Temple and Schur bounds for V₅ as a trigonal bipyramid without equatorial bonds

All 5 sites are V⁴⁺ (s = 1/2). H = Σ J Sᵢ·Sⱼ over 6 bonds (model values, cm⁻¹):
J = 120 on 1–4, 2–4, 2–5, 3–4, 3–5
J = 90 on 1–5
Bound E(S), the lowest energy of total spin S, and find the ground state's spin.

Bounds are rounded outwards (lower ones down, upper ones up), and the terms of Schur's sum are rounded up. Errors and differences come from the printed numbers.

With S(…) summing spins, H is H₀ = 120 S(1,2,3)·S(4,5) plus V = −30 S₁·S₅. If S(1,3), S(1,2,3) and S(4,5) have spins a, b and c, H₀ has Kambe's levels ε = −60 b(b+1) − 60 c(c+1) + 60 S(S+1). Also −30 S₁·S₅ ≥ −30×(1/2)×(1/2) = −7.5.

By Weyl, a sector's nth level is at least its nth ε − 7.5; ρ is this bound for n = 2. Its first Kambe state has ⟨H⟩ = η ≥ E, where each bond of V adds J × projection factors × the dot product of the groups it joins. V's squared elements w to other states follow from 6j symbols, and only nonzero ones are listed. Temple gives E ≥ η − Σw/(ρ − η) if η < ρ. The Schur complement gives E ≥ L if L < ρ and Σ w/(ε − 7.5 − L) ≤ η − L.

S = 1/2, 5 multiplets: (a, b, c) = (1, 3/2, 1) at ε = −300, (0, 1/2, 1) at −120, (1, 1/2, 1) at −120, (0, 1/2, 0) at 0, …
  η = −300 − 30×(1/3)×(1/2)×(−5/2) = −287.5, and ρ = −127.5.
  To (0, 1/2, 1) at −120: w = 30²×1/24 = 37.5
  To (1, 1/2, 1) at −120: w = 30²×1/72 = 12.5
  To (0, 1/2, 0) at 0: w = 30²×1/8 = 112.5
  To (1, 1/2, 0) at 0: w = 30²×1/24 = 37.5
  Temple: E ≥ −287.5 − 200/160 ≥ −288.750.
  Schur: L = −288.345 works, as 37.5/160.845 + 12.5/160.845 + 112.5/280.845 + 37.5/280.845 ≤ 0.23315 + 0.07772 + 0.40058 + 0.13353 = 0.84498 ≤ 0.845.

S = 3/2, 4 multiplets: (a, b, c) = (1, 3/2, 1) at ε = −120, (1, 3/2, 0) at 0, (0, 1/2, 1) at 60, (1, 1/2, 1) at 60.
  η = −120 − 30×(1/3)×(1/2)×(−1) = −115, and ρ = −7.5.
  To (1, 3/2, 0) at 0: w = 30²×5/48 = 93.75
  To (0, 1/2, 1) at 60: w = 30²×5/48 = 93.75
  To (1, 1/2, 1) at 60: w = 30²×5/144 = 31.25
  Temple: E ≥ −115 − 218.75/107.5 ≥ −117.035.
  Schur: L = −116.599 works, as 93.75/109.099 + 93.75/169.099 + 31.25/169.099 ≤ 0.8594 + 0.5545 + 0.1849 = 1.5988 ≤ 1.599.

Diagonalization certifies −288.3109 ≤ E(1/2) ≤ −288.3108. Errors from that upper end, relative to η − E ≈ −287.5 + 288.3108 = 0.8108, with Schur and Ritz keeping the lowest Kambe states exactly:
  Weyl: ≥ −307.5 (2367%)
  Temple: ≥ −288.750 (54%)
  1 state: ≥ −288.345 (4.2%), ≤ −287.5 (100%)
  3 states: ≥ −288.325 (1.8%), ≤ −287.807 (62%)

For other spins Weyl gives E(5/2) ≥ 172.5 from (1, 3/2, 1). So S = 1/2 is lowest, by between −116.599 + 288.3108 = 171.7118 and −115 + 288.3109 = 173.3109 cm⁻¹.